Replacing the long-range repulsion in an acyclic C₉H₁₁ radical by a short-range lower bound

The molecule is C₉H₁₁, with the SMILES [CH2]C(=C)C(=C)C(=C)C=C. Its nine carbons, numbered in that order, have one π orbital each, and the eight bonds are 1–2–3, 4–5, 6–7, 8–9, 2–4, 4–6 and 6–8. The Hamiltonian is H = −t Σ hᵢⱼ + U Σ nᵢ↑nᵢ↓ + Σ Vᵢⱼ(nᵢ − 1)(nⱼ − 1), where hᵢⱼ = Σσ (c†ᵢσ cⱼσ + h.c.) hops along a bond. Here t = 2.4 eV and U = 11.26 eV. The geometry is idealized as flat, with bonds of 1.4 Å and 120° angles; 1–2–4–5, 2–4–6–8 and 4–6–8–9 are trans. The last sum has each pair of atoms once. At r Å apart, Vᵢⱼ is Ohno's form U/√(1 + (Ur/14.4)²) rounded to 0.01 eV, which at the shortest distances gives 7.59 eV at 1.40 Å, 5.25 eV at 2.425 Å and 4.68 eV at 2.80 Å.

E₀ is the lowest energy of this finite Pariser–Parr–Pople model with nine π electrons. How much of the repulsion can a short-range model keep, while staying below it as an operator?

Bounds are rounded outwards (lower ones down, upper ones up), and the uniform repulsion W is rounded down. Errors come from the printed numbers.

Up to one-body terms the repulsion is ½Σᵢⱼ Vᵢⱼnᵢnⱼ, with Vᵢᵢ = U. Some of its rows are:
atom 1: 11.26, 7.59, 5.25, 5.25, 3.67, 4.68, 5.25, 3.28, 2.77
atom 2: 7.59, 11.26, 7.59, 7.59, 5.25, 5.25, 4.68, 3.67, 2.87
atom 3: 5.25, 7.59, 11.26, 5.25, 4.68, 3.67, 3.28, 2.87, 2.31
atom 4: 5.25, 7.59, 5.25, 11.26, 7.59, 7.59, 5.25, 5.25, 3.67
atom 5: 3.67, 5.25, 4.68, 7.59, 11.26, 5.25, 3.67, 4.68, 3.28
atom 6: 4.68, 5.25, 3.67, 7.59, 5.25, 11.26, 7.59, 7.59, 5.25
atom 7: 5.25, 4.68, 3.28, 5.25, 3.67, 7.59, 11.26, 5.25, 4.68
atom 8: 3.28, 3.67, 2.87, 5.25, 4.68, 7.59, 5.25, 11.26, 7.59

Put xᵢ = nᵢ − 1, so that Σxᵢ = 0; all eigenvalues below are on such neutral vectors. If V − W is positive semidefinite on them, dropping ½x·(V − W)x can only lower the energy. This is Onsager's argument, and it leaves the repulsion W and a one-body potential. The simpler model's ground state, tried in the full H, also gives an upper bound. A uniform on-site W can be as large as V's least eigenvalue, 1.762 eV, whose charge pattern is (0.12, −0.43, 0.14, 0.59, −0.23, −0.52, 0.17, 0.27, −0.11). With W = 1.76 eV, the dropped term's mean in H's numerical ground state is spread over V's eigenvectors as follows.

eigenvalue v | ⟨x²⟩ along it | ½(v − 1.76)⟨x²⟩
1.762 | 0.6541 | 0.001
2.337 | 0.6266 | 0.181
3.558 | 0.5541 | 0.498
4.587 | 0.4769 | 0.674
5.197 | 0.2440 | 0.419
8.004 | 0.1520 | 0.475
9.135 | 0.1666 | 0.614
15.304 | 0.0306 | 0.207

A small semidefinite program then chooses, for each of three ranges, a W that is positive semidefinite on neutral vectors and makes that mean nearly least, and V − W ⪰ 0 is checked exactly after rounding. The table has each entry where some W isn't 0.

atom or pair | V | W on-site | W up to one bond | W up to two bonds
1 | 11.26 | 4.82 | 4.61 | 4.82
2 | 11.26 | 0.84 | 4.55 | 6.33
3 | 11.26 | 4.21 | 5.27 | 4.91
4 | 11.26 | 0.71 | 3.55 | 6.27
5 | 11.26 | 4.50 | 5.18 | 6.35
6 | 11.26 | 1.50 | 3.78 | 5.00
7 | 11.26 | 3.09 | 4.75 | 3.79
8 | 11.26 | 0.61 | 5.11 | 4.09
9 | 11.26 | 5.08 | 6.18 | 7.98
1–2 | 7.59 | 0 | 1.65 | 2.12
2–3 | 7.59 | 0 | 1.65 | 2.45
2–4 | 7.59 | 0 | 1.20 | 3.17
4–5 | 7.59 | 0 | 1.05 | 2.75
4–6 | 7.59 | 0 | 1.08 | 2.67
6–7 | 7.59 | 0 | 1.11 | 1.00
6–8 | 7.59 | 0 | 1.40 | 1.30
8–9 | 7.59 | 0 | 2.30 | 2.56
1–3 | 5.25 | 0 | 0 | −0.23
1–4 | 5.25 | 0 | 0 | 0.92
2–5 | 5.25 | 0 | 0 | 1.26
2–6 | 5.25 | 0 | 0 | 0.74
3–4 | 5.25 | 0 | 0 | 0.50
4–7 | 5.25 | 0 | 0 | 0.68
4–8 | 5.25 | 0 | 0 | 0.23
5–6 | 5.25 | 0 | 0 | 0.91
6–9 | 5.25 | 0 | 0 | 0.59
7–8 | 5.25 | 0 | 0 | −0.94

Each interacting model's energy is certified by Barta's inequality in Lieb's cone of spin-reflection-positive states, in about 0.2 s. The best determinant found gives −15.837 eV, which is 1.272 eV above the last row's upper bound. Errors are measured from that bound, as shares of this correlation energy.

W | largest eigenvalue of V − W | dropped term's mean in H's state | Σ⟨nᵢ↑nᵢ↓⟩ in the simpler model | E₀ ≥ | E₀ ≤ | lower bound's error
none (Hartree) | 15.30 | 5.625 | 2.12 | −24.227 | −15.343 | 560%
uniform on-site | 13.54 | 3.069 | 1.82 | −20.754 | −16.381 | 287%
on-site | 12.70 | 1.954 | 1.62 | −19.344 | −16.768 | 176%
up to one bond | 7.75 | 0.833 | 1.54 | −18.012 | −17.026 | 71%
up to two bonds | 7.32 | 0.522 | 1.51 | −17.676 | −17.055 | 45%
all of V | 0.00 | 0.000 | 1.45 | −17.110 | −17.109 | –

Cutting V off in the fluctuations x, while keeping the one-body potential, isn't safe. Taking U alone or U and the bonds' Vᵢⱼ as W leaves least eigenvalues of −9.50 and −10.78 eV in V − W, and gives energies of about −9.814 and −18.702 eV, the first of which is above E₀.